Octupole sum rules for the m = 1 state of planar hydrogen with flux 1/6, and the bounds that they give

In atomic units and the continuum, H = −½∇² − 1/r in the plane, with an Aharonov–Bohm flux at the origin that shifts each angular momentum m to m + 1/6 (with solutions regular there), and ψ is its nodeless state with m = 1, of energy E = −9/50. The operator W = (x + iy)³ raises its angular momentum by 3. Let w be the weights of the normalized Wψ on the levels of H, continuum included, and ω their energies above E, in units of 2|E|. From the sums t_k = Σw/ωᵏ, bound J = Σwω/(ω² + ν²), this channel's part of the response at the imaginary frequency iν with ν = 1/4; and the weight w₁ of the lowest line. Bounds are rounded outwards. Widths are taken from the printed bounds; other table entries, intermediate steps and diagnostics use unrounded values.

With s = 3r/5, the reduced radial function of Wψ is g = s^(14/3) e⁻ˢ, with the moments ⟨s⁻²⟩ = 9/175, ⟨s⁻¹⟩ = 3/14, ⟨s⟩ = 31/6, ⟨s²⟩ = 527/18 and ⟨s³⟩ = 19499/108. In its channel, K = (H − E)/(2|E|) acts as K sʲg = [(j + 3)sʲ⁻¹ − ½j(j + 25/3)sʲ⁻²]g. Its lowest levels are ω₁ = ½(1 − (5/14)²) = 171/392 and ω₂ = ½(1 − (5/17)²) = 132/289, and the continuum starts at ½. Since Kg = 3g/s, t₋₁ = 9/14 and t₋₂ = 81/175.

Inverse powers stay polynomial (Dalgarno–Lewis). Matching from the top power down gives K⁻¹g = (7/18 + s/4)g, K⁻²g = (1141/3240 + 163s/720 + s²/20)g and K⁻³g = (50477/116640 + 7211s/25920 + 53s²/720 + s³/120)g. So t₁ = 7/18 + 31/24 = 121/72, t₂ = ‖K⁻¹g‖²/‖g‖² = 49/324 + 217/216 + 527/288 = 7739/2592, and likewise t₃ = 2580011/466560, t₄ = 177634627/16796160 and t₅ = 12544482587/604661760. All sums to t₁₈ take 31 ms in exact arithmetic. They are moments in u = 1/ω, which lies between 0 and 392/171. Gauss's rule with k free nodes matches 2k moments, and Radau's, with one more node fixed, matches 2k + 1. If a function's next derivative keeps one sign, so does the error of either.

J is the integral of v/(1 + v/16) over v = u², with weights wω whose moments are t₋₁, t₁, t₃, …; these rules are its Padé approximants. The mean is t₁/t₋₁ = 847/324, and the function is concave, so J ≤ (121/72)/(1 + 847/5184) = 8712/6031 ≈ 1.445. The odd derivatives are positive, so a node at v = 0 gives a lower bound, with no use of the gap. The other node is t₃/t₁ ≈ 3.2905, so J ≥ (121/72)/(1 + 0.20566) ≈ 1.39.
k | last sum used | Radau | Gauss | width/J
1 | t₃ | 1.393 | 1.445 | 3.7%
2 | t₇ | 1.39965 | 1.39993 | 0.020%
3 | t₁₁ | 1.3996842 | 1.3996857 | 0.00011%
4 | t₁₅ | 1.399684378 | 1.399684386 | 5.7×10⁻⁷%
The closed-form spectrum gives J = 1.39968 to six digits (uncertified).

Under the weights w, u has mean 121/72 and variance 7739/2592 − (121/72)² = 31/192. Cantelli's inequality limits the line at u₁ = 392/171 to w₁ ≤ (31/192)/(31/192 + (93/152)²) = 361/1198 ≈ 0.3014. Every other state has u ≤ u₂ = 289/132, where u(u − u₂) ≤ 0. So w₁ ≥ (t₂ − u₂t₁)/(u₁(u₁ − u₂)) = (−899/1296)/(75950/321651) = −115159/39200 ≈ −2.938, which says nothing. Higher rungs use the best p(u)² of degree 2k from above, and u(u − u₂)p(u)² from below.
k | last sum used | lower | upper | width/w₁
1 | t₂ | 0 | 0.302 | 417%
2 | t₄ | 0 | 0.160 | 221%
3 | t₆ | 0 | 0.112 | 155%
4 | t₈ | 0.0419 | 0.0908 | 68%
5 | t₁₀ | 0.0624 | 0.0812 | 26%
6 | t₁₂ | 0.0689 | 0.0765 | 10%
The closed-form spectrum gives w₁ = 0.0723978 to six digits (uncertified).